Contact forces on a line: energy bounds for AAAABBB with masses 4 : 3

Particles on a continuous line, at zero total momentum, have H = Σpᵢ²/2mᵢ − Σgᵢⱼ δ(xᵢ − xⱼ), with ħ = 1, masses m_A = 4 and m_B = 3, and couplings g_AA = 0, g_AB = 2 and g_BB = 3. Like particles are bosons. Bound the bottom E of the spectrum of AAAABBB, and test its stability.

Bounds given as decimals are rounded outwards (lower ones down, upper ones up), and decimal values of ε down. Percentages come from the printed numbers.

Pairs. If the kinetic energy is shared out as Σaᵢⱼpᵢⱼ², with pᵢⱼ conjugate to xᵢ − xⱼ, each attractive pair contributes at least −g²/4a. With μ the reduced mass, the naive a = 1/(12μ) drops the pairs' overall motion, and Hall and Post's a = (mᵢ + mⱼ)/(2μΣm) does not. Their optimized version also mixes spectators' momenta into each pᵢⱼ (particles are numbered alphabetically). Percentages are gaps to the best upper bound, relative to its size.
The attractive pairs AB and BB get a = (7/144, 1/18) and E ≥ 12 × (−144/7) + 3 × (−81/2) = −5157/14 (184%), or a = (49/600, 2/25) and E ≥ 12 × (−600/49) + 3 × (−225/8) ≥ −231.4 (78%). With p₁₅ = (p₁ − p₅)/2 − (49/368)(p₂ + p₃ + p₄) − (5/46)(p₆ + p₇) and p₅₆ = (p₅ − p₆)/2, the shares can be a = (0.10358, 0.13763), rounded down, and E ≥ −164.9 (27%).

Orderings. Cut space into the orderings of the particles, and split each contact's g into shares y and y′ for the two orderings that meet there. In one ordering, give the particles numbers u that step up by y from left to right. Completing the squares |∂ᵢΨ + 2mᵢuᵢΨ|², with Σmu shifted to 0, absorbs those shares and leaves the energy ε = −2[Σmu² − (Σmu)²/Σm], so E ≥ min ε. One choice is y = g/2. Another is Barta's, 2mᵢuᵢ = −∂ᵢ ln ψ for ψ = exp(−Σκᵢⱼ|xᵢ − xⱼ|) with κ = μg, and then ε is ψ's local energy. Mirror images are counted together.
Here κ = 0 (AA), 24/7 (AB) and 9/2 (BB).
ordering | ε for y = g/2 | 2mu from ψ | its ε
AAAABBB | −99 | −72/7, −72/7, −72/7, −72/7, 33/7, 96/7, 159/7 | −8523/49
AAABABB | −3093/25 | −72/7, −72/7, −72/7, −15/7, −24/7, 96/7, 159/7 | −7803/49
AAABBAB | −3687/25 | −72/7, −72/7, −72/7, −15/7, 48/7, 24/7, 159/7 | −6651/49
AAABBBA | −195 | −72/7, −72/7, −72/7, −15/7, 48/7, 111/7, 72/7 | −5067/49
AABAABB | −2693/25 | −72/7, −72/7, −9, −24/7, −24/7, 96/7, 159/7 | −7851/49
AABABAB | −4048/25 | −72/7, −72/7, −9, −24/7, 48/7, 24/7, 159/7 | −957/7
AABABBA | −5227/25 | −72/7, −72/7, −9, −24/7, 48/7, 111/7, 72/7 | −5115/49
AABBAAB | −3617/25 | −72/7, −72/7, −9, 0, 24/7, 24/7, 159/7 | −6315/49
AABBABA | −217 | −72/7, −72/7, −9, 0, 24/7, 111/7, 72/7 | −4731/49
AABBBAA | −227 | −72/7, −72/7, −9, 0, 9, 72/7, 72/7 | −3915/49
ABAAABB | −2037/25 | −72/7, −111/7, −24/7, −24/7, −24/7, 96/7, 159/7 | −8667/49
ABAABAB | −3088/25 | −72/7, −111/7, −24/7, −24/7, 48/7, 24/7, 159/7 | −7515/49
ABAABBA | −4123/25 | −72/7, −111/7, −24/7, −24/7, 48/7, 111/7, 72/7 | −5931/49
ABABAAB | −3472/25 | −72/7, −111/7, −24/7, 0, 24/7, 24/7, 159/7 | −7131/49
ABABABA | −208 | −72/7, −111/7, −24/7, 0, 24/7, 111/7, 72/7 | −5547/49
ABBAAAB | −2763/25 | −72/7, −111/7, −48/7, 24/7, 24/7, 24/7, 159/7 | −7515/49
BAAAABB | −45 | −159/7, −24/7, −24/7, −24/7, −24/7, 96/7, 159/7 | −10251/49
BAAABAB | −1872/25 | −159/7, −24/7, −24/7, −24/7, 48/7, 24/7, 159/7 | −9099/49
BAABAAB | −80 | −159/7, −24/7, −24/7, 0, 24/7, 24/7, 159/7 | −1245/7
Halving is limited by AABBBAA, where u = (0, 0, 1, 5/2, 4, 5, 5) and E ≥ −2[1079/4 − (125/2)²/25] = −227 (75%). Barta's choice is limited by BAAAABB, and gives E ≥ −10251/49 (61%).

Best shares. Maximizing min ε, with y + y′ ≥ g at each contact, is a convex problem, whose solution is rounded here. The last column compares its multipliers with the orderings' probabilities in the best one-term trial state, each rounded so that they add up to 1.
ordering | y | ε | probability
AAAABBB | 0, 0, 0, 1.52, 1.5, 1.5 | −132.1 | 0.051 / 0.041
AAABABB | 0, 0, 0.8, 0.48, 1.9, 1.5 | −131.7 | 0.054 / 0.046
AAABBAB | 0, 0, 0.85, 1.5, 0.1, 2.34 | −132.0 | 0.059 / 0.054
AAABBBA | 0, 0, 0.93, 1.5, 1.5, −0.34 | −131.4 | 0.071 / 0.087
AABAABB | 0, 0.13, 1.2, 0, 1.96, 1.5 | −131.5 | 0.053 / 0.047
AABABAB | 0, 0.16, 1.15, 1.2, 0.04, 2.38 | −132.6 | 0.059 / 0.055
AABABBA | 0, 0.22, 1.07, 1.31, 1.5, −0.38 | −132.6 | 0.072 / 0.089
AABBAAB | 0, 0.2, 1.5, 0.8, 0, 2.42 | −131.9 | 0.060 / 0.059
AABBABA | 0, 0.26, 1.5, 0.69, 1.69, −0.42 | −131.6 | 0.074 / 0.095
AABBBAA | 0, 0.31, 1.5, 1.5, 0.31, 0 | −131.9 | 0.039 / 0.055
ABAAABB | −0.49, 1.87, 0, 0, 2.01, 1.5 | −132.1 | 0.048 / 0.040
ABAABAB | −0.5, 1.84, 0, 1.27, −0.01, 2.41 | −131.5 | 0.054 / 0.047
ABAABBA | −0.46, 1.78, 0, 1.38, 1.5, −0.41 | −131.4 | 0.067 / 0.077
ABABAAB | −0.48, 1.8, 0.54, 0.73, 0, 2.45 | −132.0 | 0.055 / 0.050
ABABABA | −0.45, 1.74, 0.62, 0.62, 1.74, −0.45 | −131.4 | 0.035 / 0.041
ABBAAAB | −0.45, 1.5, 1.46, 0, 0, 2.46 | −131.8 | 0.052 / 0.047
BAAAABB | 2.49, 0, 0, 0, 2.06, 1.5 | −131.7 | 0.035 / 0.025
BAAABAB | 2.5, 0, 0, 1.35, −0.06, 2.45 | −132.3 | 0.041 / 0.029
BAABAAB | 2.48, 0, 0.65, 0.65, 0, 2.48 | −131.1 | 0.021 / 0.016
So E ≥ −132.6, and with six decimals in y, E ≥ −131.9 (1.6%, 0.2 s).

Upper bounds. The state exp(−Σ c × gap between neighbours) is continuous if each rate c depends only on the two groups that the gap separates, and an ordering then has weight Π1/c, as does its mirror image.
Barta's ψ has c = 72/7 (A|AAABBB), 159/7 (B|AAAABB), 144/7 (AA|AABBB), 183/7 (AB|AAABB), 255/7 (BB|AAAAB), 216/7 (AAA|ABBB), 207/7 (AAB|AABB), 33 (ABB|AAAB) and 288/7 (BBB|AAAA), and the weighted mean of its ε gives E ≤ −124.8. Rates (13, 21, 24, 28, 33, 33, 32, 34, 38) give −129.1, and a sum of six such terms gives −129.8 (7.5 s).

Result. The same method bounds the fragments, whose energies are the break-up thresholds. For the whole cluster, −131.9 ≤ E ≤ −129.8. The thresholds obey E(AAABBB) ≥ −103.1, E(AABBB) + E(AA) ≥ −75.9, E(AAAABB) ≥ −58.7 and E(ABBB) + E(AAA) ≥ −50.3, and the rest are no lower than the last, so AAAABBB is stable by at least 26.